Lowest energy at 8 flux quanta per cell in a rectangular lattice with plane group p2mg

A spinless charge in the infinite plane has H = (−i∇ − A)² + V, with

V = 0.05 C₁ − 0.05 C₂
C₁ = cos y
C₂ = sin x sin 2y

The coordinates are the phases bᵢ·r of the cell's reciprocal basis, so ∇² = ∂x² + 0.5∂y², with energies in units of ħ²b₁²/2m. Reciprocal vectors G = (h, j) have integer entries, and |G|² = h² + 0.5j². Lengths are in units of 1/b₁. The field B = curl A is uniform, and B times the cell's area is 2π × 8. Bound the bottom E₀ of the spectrum.

Bounds are rounded outwards (lower ones down, upper ones up) unless marked ≈, and the factors exp(−X/2) and √(1 − exp(−X)) below are rounded up. Percentages come from the printed numbers.

The cell's area is 4π²/√0.5, so B ≈ 0.9003163, and without V the Landau levels are (2n + 1)B. Term by term V ≥ −(0.05×1 + 0.05×1) = −0.1, and subdividing the cell proves V ≥ v = −0.0881. Hence E₀ ≥ B + v ≥ 0.8122. By the diamagnetic inequality, E₀ is also at least its value with no field, which plane waves put above −0.0027. To mix the two, let K = (−i∇ − A)² ≥ B and write H = 0.9K + (0.1K + V). The bracket is at least the bottom of −0.1∇² + V, which plane waves put above −0.0213. So E₀ ≥ 0.9B − 0.0213 ≥ 0.7889, which gains nothing.

Let P project on the lowest Landau level. It turns a wave exp(iG·r) into exp(−X/2) times a unitary, with X = |G|²/2B. These are the waves of V and V²:

wave | G² | sum of coefficients' sizes ≤ | X | exp(−X/2) ≤
C₁ | 0.5 | 1 | 0.2777 | 0.871
C₂ | 3 | 1 | 1.666 | 0.435
C₃ = sin x sin y | 1.5 | 1 | 0.833 | 0.660
C₄ = cos 2y | 2 | 1 | 1.111 | 0.574
C₅ = cos 2x | 4 | 1 | 2.22 | 0.330
C₆ = sin x sin 3y | 5.5 | 1 | 3.05 | 0.218
C₇ = cos 4y | 8 | 1 | 4.44 | 0.109
C₈ = cos 2x cos 4y | 12 | 1 | 6.66 | 0.036

So ‖PVP‖ ≤ 0.05×0.871 + 0.05×0.435 = 0.0653. Each wave leaks out of the level with amplitude √(1 − exp(−X)), so the squared coupling to higher levels is at most (0.05×0.493 + 0.05×0.901)² ≤ 0.00486. It's also at most ‖PV²P‖, and
V² = 0.001875 − 0.0025 C₃ + 0.00125 C₄ − 0.000625 C₅ − 0.0025 C₆ − 0.000625 C₇ + 0.000625 C₈
makes that at most 0.001875 + 0.0025×0.66 + 0.00125×0.574 + 0.000625×0.33 + 0.0025×0.218 + 0.000625×0.109 + 0.000625×0.036 ≤ 0.00509. The two blocks of H are at least B − 0.0653 ≥ 0.83501 and 3B + v ≥ 2.61284. The 2×2 matrix with that diagonal and squared coupling 0.00486 gives E₀ ≥ 0.8322, the best so far. From above, the level's Gaussian state damps each wave by exp(−X). Centred at (1/2, 7/6)π, where C₁ ≈ −0.866 and C₂ ≈ 0.866, it gives E₀ ≤ 0.8594.

The unitaries for (1, 0) and (0, 1) commute up to exp(±2πi × 1/8), so they reduce to 8×8 clock and shift matrices, times phases exp(iθ₁) and exp(iθ₂). Now let P keep N levels. At each θ, Ritz's method gives an upper bound. Any E < (2N + 1)B + v is a lower one if no eigenvalue falls below it on subtracting [PV²P − (PVP)²]/[(2N + 1)B + v − E] (Schur). The best state's energy is stationary in θ, so a grid of half-spacing δ misses it by at most ½Σ|V(G)|(|h| + |j|)²δ² ≈ 0.250δ², an allowance that the lower bounds include.

N | (2N + 1)B + v | E₀ ≥ | E₀ ≤ | width/(B − E₀) | allowance for θ | time
1 | 2.61 | 0.84990 | 0.85027 | 0.74% | 1.3×10⁻⁵ | 0.2 s
2 | 4.41 | 0.85005 | 0.85021 | 0.32% | 1.3×10⁻⁵ | 0.3 s
4 | 8.01 | 0.850070 | 0.850090 | 0.040% | 1.3×10⁻⁵ | 0.4 s
8 | 15.22 | 0.850070 | 0.850085 | 0.030% | 1.3×10⁻⁵ | 1.2 s

So 0.850070 ≤ E₀ ≤ 0.850085, and the lattice lowers the energy by between 0.050231 and 0.050247. The lowest level's upper bound alone finds 99.6% of the proved 0.050231. At other fields:

flux quanta | B | E₀ | B − E₀
0 | 0 | [−0.0027, −0.0026] | [0.0026, 0.0027]
4 | 0.45016 | [0.4106, 0.4107] | [0.0394, 0.0396]
8 | 0.9003163 | [0.850070, 0.850085] | [0.050231, 0.050247]
16 | 1.80063 | [1.7405, 1.7407] | [0.0599, 0.0602]